Two bosons on a ring with a well

Two bosons (ħ = m = 1) move in the continuum on a ring of circumference 6, with −3 ≤ x ≤ 3, in the potential v(x) = −0.2χ[−0.5, 0.5], where χ is 1 on its interval and 0 elsewhere. They have the Rydberg-dressed repulsion w(r) = 0.5/[1 + (r/2)⁶] along the chord r = (6/π)|sin(πΔx/6)|. E is the lowest level without flux. What does a flux Φ of half a quantum do?

Bounds, including those on w and one-particle levels, are rounded outwards (lower ones down, upper ones up). Tabulated gaps come from the printed numbers.

The lowest one-particle levels are:
Φ | orbital | free wavenumber | energy to first order in v | certified at least
0 | 1 | 0 | 0 − 0.033 | −0.039
0 | 2, 3 | ±(1/3)π | 0.548 − 0.033 ± 0.028 | 0.489, 0.542
½ | 1, 2 | ±(1/6)π | 0.137 − 0.033 ± 0.032 | 0.067, 0.135
Dropping w gives E ≥ −2 × 0.039 = −0.078, and w ≥ w(6/π) ≥ 0.284 raises that to 0.206.

A preliminary trial state gives E ≤ 0.35. Bazley's inequality w ≥ P[P(w + c)⁻¹P]⁻¹P − c holds for any projection P and shift c > 0. If P keeps the orbital products with energy under the cutoff 0.35 + c, all others stay at or above 0.35, and a finite matrix gives the bound. For the orbitals (1,1) alone, ⟨w⟩ ≈ 0.424 would become 1/1.962 − 0.1 ≈ 0.410 at c = 0.1. The cutoff 0.45 keeps one state and gives 0.333. The final trial state's main configurations in the first eight orbitals have these uncertified weights.
orbitals | energy | in that matrix's lowest state | in the final trial state
(1,1) | −2 × 0.039 = −0.078 | 1.0000 | 0.9944
(2,2) | 2 × 0.489 = 0.978 | left out | 0.0028
(3,3) | 2 × 0.542 = 1.084 | left out | 0.0022
(1,2) | −0.039 + 0.489 = 0.450 | left out | 0.0006
all others | – | under 0.0005 | under 0.0005

Rayleigh–Ritz gives upper bounds, and gaps are relative to w's effect, 0.419.
c | cutoff | states | lower | upper | gap | time
0.1 | 0.45 | 1 | 0.333 | 0.347 | 3.3% | 20 ms
0.5 | 0.85 | 3 | 0.3392 | 0.3465 | 1.7% | 20 ms
3 | 3.35 | 12 | 0.34091 | 0.34112 | 0.050% | 20 ms
10 | 10.35 | 34 | 0.3409564 | 0.3409578 | 0.00033% | 30 ms
At the fixed cutoff 3.35, c = 0.15 gives 0.339899, c = 1.5 gives 0.340753, c = 3 gives 0.340910 and c = 3.3 gives only the omitted states' 3.35 − 3.3 = 0.05. Altogether 0.3409564 ≤ E ≤ 0.3409578. Even without w, the enclosures of the orbital energies would leave a gap of 1.0×10⁻⁶.

The same method encloses the other state.
state | bound without w | main orbitals and weight | lower | upper | minus E
lowest level at Φ = ½ | 0.134 | (1,1), 96% | 0.5824099 | 0.5824117 | [0.2414521, 0.2414553]
The flux raises the ground state by between 0.2414521 and 0.2414553.

Other repulsions give:
w | ground state at Φ = 0 | at Φ = ½ | shift
0.05/[1 + (r/2)⁶] | [−0.03446, −0.03445] | [0.18081, 0.18082] | [0.21526, 0.21528]
0.125/[1 + (r/2)⁶] | [0.02878, 0.02879] | [0.24873, 0.24874] | [0.21994, 0.21996]
0.25/[1 + (r/2)⁶] | [0.13358, 0.13359] | [0.36109, 0.36110] | [0.22750, 0.22752]
0.75/[1 + (r/2)⁶] | [0.54533, 0.54534] | [0.79877, 0.79878] | [0.25343, 0.25345]